Exact dimer ground states of a spin-(1, 1, ½, ½) chain with two dimers per cell

Each cell n ∈ ℤ has spins aₙ, bₙ, cₙ and dₙ of lengths 1, 1, ½ and ½ (ħ = 1), in that order. With Tₙ = aₙ + bₙ and Uₙ = cₙ + dₙ,

H = D + λV, D = Σₙ [0.5 Tₙ² + Uₙ²], V = Σₙ [dₙ·Tₙ₊₁ + dₙ·Tₙ − bₙ·Uₙ − aₙ₊₁·Uₙ].

Singlets on these dimers have energy 0. Bracket the range −λ₋ ≤ λ ≤ λ₊ in which no state is lower.

Bounds are rounded outwards (lower ones down, upper ones up), but values after ≈ are rounded to the nearest. Percentages come from the printed bounds.

If C is a spin, or a sum of spins, outside a dimer of total spin T, and has length at most ℓ, then −r T²/2 ≤ C·T ≤ ℓ T²/2, with r = 1 for ℓ = ½ and ℓ + 1 otherwise, the triplet being the worst case. H ≥ 0 as long as each dimer's term in D pays for its terms in λV.

For λ > 0, the terms of V, grouped by dimer, obey (dₙ₋₁ + dₙ)·Tₙ ≥ −2 Tₙ²/2 and −(bₙ + aₙ₊₁)·Uₙ ≥ −2 Uₙ²/2, so λ₊ ≥ 1/2. H is also the sum of the translates of

0.25 T₁² + 0.25 T₂² + U₁² + λ[d₁·T₂ + d₁·T₁ − b₁·U₁ − a₂·U₁],

which on a₁…b₂ first turns negative at |λ| = 1.5088 for total spin 0, 0.8875 for 1, 1.0273 for 2 and 1.2899 for 3 (and no sooner for any other), so λ₊ ≥ 0.887.

Any state with ⟨λV⟩ < 0 wins once |λ| > ⟨D⟩/|⟨V⟩|. Trial states that gained little or nothing are left out. As a product state that repeats every two cells, couple a₁ + b₂ (spin 2) with d₁ to total spin 3/2, pointing up, so that, for example, ⟨a₁·d₁⟩ = −3/4, ⟨aᶻ₁⟩ = 9/10 and ⟨dᶻ₁⟩ = −3/10; likewise a₂ + b₃ with d₂, pointing down; point c₂ up and c₁ down. Per cell this has ⟨D⟩ = 299/100 and ⟨V⟩ = −12/5, so λ₊ ≤ 299/240 ≈ 1.2458. The best state of a finite run, with singlets elsewhere, gives λ₊ ≤ 1.1075 on a₁…b₂ (total spin 1), 1.0449 on a₁…d₂ (1) and 1.0118 on c₁…d₃ (1). Matrix-product states of bond dimension χ give λ₊ ≤ 1.2610/1.2970 ≤ 0.9723 (χ = 8), 0.76504/0.80332 ≤ 0.9524 (χ = 16) and 0.71300/0.75048 ≤ 0.9501 (χ = 32). Sharing each term among its copies in a cluster, equally or optimally, gives these lower bounds on λ₊:

best cluster tried of each length | equal shares | optimized | short of 0.9501 by | time
a₁…b₂ | 0.887 | 0.887 | 6.6% | 0.05 s
d₁…b₃ | 0.694 | 0.888 | 6.5% | 0.1 s
a₁…d₂ | 0.675 | 0.8989 | 5.4% | 0.3 s
a₁…a₃ | 0.770 | 0.903 | 5.0% | 2 s
c₁…d₃ | 0.784 | 0.908 | 4.4% | 4 s

So 0.908 ≤ λ₊ ≤ 0.9501. The lower bound comes from the row c₁…d₃, and the upper from the state with χ = 32, by separate certificates that are not printed.

For λ < 0, the terms of −V, grouped by dimer, obey −(dₙ₋₁ + dₙ)·Tₙ ≥ −Tₙ²/2 and (bₙ + aₙ₊₁)·Uₙ ≥ −3 Uₙ²/2, so λ₋ ≥ 2/3. H is also the sum of the translates of

0.25 T₁² + 0.25 T₂² + U₁² + λ[d₁·T₂ + d₁·T₁ − b₁·U₁ − a₂·U₁],

which on a₁…b₂ first turns negative at |λ| = 1.5088 for total spin 0, 0.8875 for 1, 1.0273 for 2 and 1.2899 for 3 (and no sooner for any other), so λ₋ ≥ 0.887.

As a product state that repeats every two cells, couple b₁ + a₂ (spin 2) with c₁ to total spin 3/2, pointing down, so that, for example, ⟨b₁·c₁⟩ = −3/4, ⟨bᶻ₁⟩ = −9/10 and ⟨cᶻ₁⟩ = 3/10; likewise b₂ + a₃ with c₂, pointing up; point d₁ up and d₂ down. Per cell this has ⟨D⟩ = 299/100 and ⟨V⟩ = 12/5, so λ₋ ≤ 299/240 ≈ 1.2458. Finite runs give λ₋ ≤ 1.1075 on a₁…b₂ (total spin 1), 1.0449 on a₁…d₂ (1) and 1.0118 on c₁…d₃ (1). Matrix-product states give λ₋ ≤ 1.2706/1.3069 ≤ 0.9723 (χ = 8), 0.76725/0.80560 ≤ 0.9524 (χ = 16) and 0.71369/0.75121 ≤ 0.9501 (χ = 32). Clusters give these lower bounds on λ₋:

best cluster tried of each length | equal shares | optimized | short of 0.9501 by | time
a₁…b₂ | 0.887 | 0.887 | 6.6% | 0.04 s
a₁…c₂ | 0.887 | 0.887 | 6.6% | 0.06 s
a₁…d₂ | 0.675 | 0.899 | 5.4% | 0.2 s
a₁…a₃ | 0.738 | 0.899 | 5.4% | 2 s
c₁…d₃ | 0.784 | 0.908 | 4.4% | 4 s

So 0.908 ≤ λ₋ ≤ 0.9501. The lower bound comes from the row c₁…d₃, and the upper from the state with χ = 32, by separate certificates that are not printed.